Bound states of a network with six attractive vertices and one lead

The wires are AB, BC, CF, FJ, GI, GK of length 1; DE, HK, IJ of length 2; CD, DG, GH of length 3. A half-infinite lead starts at K. A continuous ψ has the energy ∫ψ′² + Σαψ(vertex)², with α = −1 at B, C, F, H, J and K; α = 0 at A, D and E; α = 2 at G and I. Count the levels λ = −κ² below the continuum, and bound them.

Bounds on λ and κ are rounded outwards (lower ones down, upper ones up), and for the supersolution κ coth κℓ is rounded down and κ/sinh κℓ up. Percentages and factors come from the printed bounds, and are rounded up.

For given vertex values, named after the vertices, the least energy is approached with ψ linear on the wires and nearly constant on the leads:

A² + B² + 4C²/3 + 7D²/6 + E²/2 + F² + 14G²/3 − H²/6 + 7I²/2 + J²/2 + K²/2 − 2AB − 2BC − 2CD/3 − 2CF − DE − 2DG/3 − 2FJ − 2GH/3 − 2GI − 2GK − HK − IJ
= (A − B)² + (1/2)(E − D)² + (2/3)(D − C/2 − G/2)² + (F − C − J)² − (1/6)(H + 2G + 3K)² + 2K² + (31/6)(G − C/31 − 6I/31)² + (205/62)(I − 2C/205 − 31J/205)² − (118/205)(J + 103C/59)² + (113/59)(C − 59B/113)² − (59/113)B².

With three negative squares, there are exactly three negative levels.

Cutting every wire at its midpoint lowers all levels, and forcing ψ = 0 at a vertex's neighbours raises the lowest. Either way, each attractive vertex is left at the centre of a star, whose κ solves one equation.

vertex | cut star | pinned star
B, F | κ[2 tanh(κ/2)] = 1, κ ≤ 1.044 | unbound: Σ1/ℓ = 2 ≥ 1
C | κ[2 tanh(κ/2) + tanh(3κ/2)] = 1, κ ≤ 0.693 | unbound: Σ1/ℓ = 7/3 ≥ 1
H | κ[tanh(κ) + tanh(3κ/2)] = 1, κ ≤ 0.714 | κ[coth(2κ) + coth(3κ)] = 1, κ ≥ 0.323
J | κ[tanh(κ/2) + tanh(κ)] = 1, κ ≤ 0.888 | unbound: Σ1/ℓ = 3/2 ≥ 1
K | κ[1 + tanh(κ/2) + tanh(κ)] = 1, κ ≤ 0.562 | unbound: Σ1/ℓ = 3/2 ≥ 1

So −1.09 ≤ λ₁ ≤ −0.104.

For given vertex values, the least energy plus κ²∫ψ² is a quadratic form. Its matrix Q has the diagonal α + κ×(leads) + Σκ coth κℓ and the off-diagonals −κ/sinh κℓ. At κ = 0.83, (κ coth κℓ, κ/sinh κℓ) is (1.219, 0.894) for ℓ = 1; (0.892, 0.328) for ℓ = 2; (0.841, 0.139) for ℓ = 3. Rounded down and applied to (32, 43, 37, 3, 2, 50, 1, 1, 4, 42, 1), Q gives

A: 1.219×32 − 0.894×43 = 0.566
B: 1.438×43 − 0.894×(32 + 37) = 0.148
C: 2.279×37 − 0.894×(43 + 50) − 0.139×3 = 0.764
D: 2.574×3 − 0.139×(37 + 1) − 0.328×2 = 1.784
E: 0.892×2 − 0.328×3 = 0.8
F: 1.438×50 − 0.894×(37 + 42) = 1.274
G: 6.120×1 − 0.139×(3 + 1) − 0.894×(4 + 1) = 1.094
H: 0.733×1 − 0.139×1 − 0.328×1 = 0.266
I: 4.111×4 − 0.894×1 − 0.328×42 = 1.774
J: 1.111×42 − 0.894×50 − 0.328×4 = 0.65
K: 1.941×1 − 0.894×1 − 0.328×1 = 0.719

Such a positive vector with no negative row (a supersolution) makes Q positive semidefinite, so λ₁ ≥ −0.6889. In general Q has one negative pivot for each level below −κ². Take the pivots from A to K.

At κ = 0.818 they are 1.21, 0.765, 1.21, 2.53, 0.839, 0.757, 6.08, 0.709, 3.96, 0.0057, 1.57, and at 0.817 the negative one is J's −0.0019, so −0.6692 ≤ λ₁ ≤ −0.6674.
At κ = 0.507 they are 1.08, 0.321, −1.13, 1.82, 0.562, 1.95, 5.25, 0.208, 3.56, 0.225, 0.0096, and at 0.506 the negative ones are C's −1.1 and K's −0.0014, so −0.2571 ≤ λ₂ ≤ −0.2560.
At κ = 0.43 they are 1.06, 0.235, −2.38, 1.65, 0.498, 1.51, 5.07, 0.105, 3.47, −0.00071, 1.70, and at 0.429 the negative ones are C's −2.4, J's −0.0033 and K's −0.78, so −0.18490 ≤ λ₃ ≤ −0.18404.

Against those upper bounds, κ² of the deepest cut stars overstates the binding energies by at most 64%, a factor of 4.3 and a factor of 4.3, and the supersolution, with κ set just above the numerical ground state's, overstates the first by at most 3.3%.